Weighted clusters for the SU(4) Heisenberg model on the triangle-decorated quartz net, J = (1, 1)

SU(4) spins, each with four colours, sit on the infinite quartz net with an extra site joined to both ends of every bond. Its 3D cell has nine sites (A1 to A3, B1 to B6), and A2(0,−1,0) is A2 shifted by (0,−1,0) cells. Each cell's 18 bonds form two symmetry classes:
class 1, J₁ = 1: A1–A2, A1–A2(0,−1,0), A1–A3, A1–A3(−1,−1,0), A2–A3(0,0,1), A2–A3(−1,0,1) (original bonds, making a connected net)
class 2, J₂ = 1: A1–B1, A1–B2, A1–B3, A1–B4, A2–B2, A2–B4(0,1,0), A2–B5, A2–B6, A3–B1(1,1,0), A3–B3, A3–B5(0,0,−1), A3–B6(1,0,−1) (making a connected net)
H = Σ J Pᵢⱼ counts each bond once. Pᵢⱼ swaps two sites' colours. Bound the ground-state energy per site, e.

Bounds are rounded outwards (lower ones down, upper ones up), and a tiny safety margin can shift even round values. Gaps and percentages come from the printed numbers.

Let p₁, p₂ be the means of ⟨P⟩ over each class. Then e = (2/3)p₁ + (4/3)p₂. The contents of Young diagrams with at most four rows show 4p₂ ≥ −3 on a four-arm star (A1, B1, B2, B3, B4) and 4p₁ + 4p₂ ≥ −3 on an eight-arm star. Multiplying by 1/6 and 1/6 and summing gives e ≥ −1.0000.

Any state bounds e from above. These repeat a unit along the given cell vectors, perhaps with commuting or disjoint gates on top, so that interval arithmetic can evaluate them on the infinite lattice.
optimized unit | repeated by | e ≤
nine unentangled spins | (1,0,0) (0,1,0) (0,0,1) | 10⁻⁶
one 8-site and one 1-site cluster | (1,0,0) (0,1,0) (0,0,1) | −0.5534
one 8-site and one 1-site cluster joined by three 2-site gates | (1,0,0) (0,1,0) (0,0,1) | −0.6080

For Anderson's cluster bound, spread one cell's total couplings, 6 for p₁ and 12 for p₂, over the matching terms in a cluster, to make an operator W. Averaged over its symmetry copies, ⟨W⟩ = 9e in the ground state, so e ≥ λ/9 for its lowest eigenvalue λ. The weights can be tuned, and other terms added with weights that cancel over equivalent places, since neither changes that average. These are five of 38 clusters tried with tuned weights, each the best trade-off of bound and simplicity in its size range, except IV, picked as a weaker contrast:
I, a class-2 bond with three of its seven neighbours: A1, B1, A3(−1,−1,0), B4, B3
II, a class-2 bond with five of its seven neighbours: A1, B1, A3(−1,−1,0), B4, A2(0,−1,0), B3, B2
III, A1 with seven of its eight neighbours: A1, B1, A3(−1,−1,0), B2, A2, B3, A3, B4
IV, a class-1 hexagon with two of its 30 neighbours: A1, A2, A1(0,1,0), A3(−1,0,0), A2(0,0,−1), A3, B3, B1(0,1,0)
V, A1 with its eight neighbours: A1, B1, B2, B3, B4, A2, A3, A2(0,−1,0), A3(−1,−1,0)

The table has certified lower bounds on e, with the number of free weights in brackets. The gap is from a row's best bound to the best trial state's energy, relative to 1.1080, that state's depth below the infinite-temperature energy 0.5.
cluster | sites | bonds by class | equal weights | tuned weights | added pair terms | added three-site terms | gap | seconds
I | 5 | 1+4 | −1.6667 | −1.5556 (3) | none free | none free | 86% | 0.2
II | 7 | 2+6 | −1.2707 | −1.0001 (2) | −1.0001 (3) | −1.0001 (5) | 35% | 0.5
III | 8 | 3+7 | −1.1892 | −0.9342 (8) | −0.9306 (17) | −0.9233 (49) | 28% | 1
IV | 8 | 6+4 | −1.8116 | −1.7646 (1) | none free | none free | 104% | 0.4
V | 9 | 4+8 | −1.1667 | −0.8937 (1) | none free | not run | 26% | 0.7
On V, tuned weights close 49% of the gap from −1.1667 and added pair terms none. The 7 sites of II beat the 8 of IV by 0.7645.

Number the sites of V from 1 to 9. Each row's terms share its weight evenly.
for | terms | equal weight | mean in a ground state of that W | tuned weight
p₁ | 1–6, 1–7, 1–8, 1–9 | 6 | −0.375 | 6
p₂ | 1–2, 1–3, 1–4, 1–5 | 6 | −0.375 | 11.2
p₂ | 2–9, 3–6, 4–7, 5–8 | 6 | −1.000 | 0.8
Equal weights let p₂ be −1.000 on 2–9 but −0.375 on the equivalent 1–2. Tuning gives these two terms the weights 0.20 and 2.8, and both means become −0.625 in a mixture of the tuned W's lowest states. For the Young diagrams [4,3,1,1], [5,2,1,1], [4,2,2,1], [3,3,2,1], [6,1,1,1], W's lowest levels are −8.0429, −7.9185, −7.8923, −7.7761, −7.6335, and no other sector goes below the least of them. With these rounded weights, interval Cholesky factorization proves W ≥ −8.0429, so e ≥ −0.8937.

So −0.8937 ≤ e ≤ −0.6080, which is 0.6080 to 0.8937 below the unentangled state's 0.
uncertified mean | optimum of cluster V | best trial state | difference × coefficient in e
p₁ | −0.0896 | 0.0388 | 0.0856
p₂ | −0.6254 | −0.4754 | 0.2000
The last column adds up to 0.2856, which differs from cluster V's gap of 0.2857 owing to rounding.

Retuning cluster III, without added terms, at other values of J₂ gives these bounds, beside its uncertified means:
J₂ | e ≥ | p₁ | p₂
0.25 | −0.6135 | −0.95 | 0.06
0.5 | −0.6290 | −0.81 | −0.13
0.75 | −0.7313 | −0.21 | −0.59
1.25 | −1.1459 | −0.11 | −0.64
1.5 | −1.3624 | −0.08 | −0.65
2 | −1.8029 | −0.04 | −0.67
Used as a trial state at another J₂, the original ground state has energy e + ((4/3)p₂)(J₂ − 1), which can't be below that row's bound. Since e ≤ −0.6080, J₂ = 2 gives p₂ ≥ (−1.8029 + 0.6080)/(4/3) ≥ −0.897 and J₂ = 0.25 gives p₂ ≤ (−0.6135 + 0.6080)/(−1) ≤ 0.006.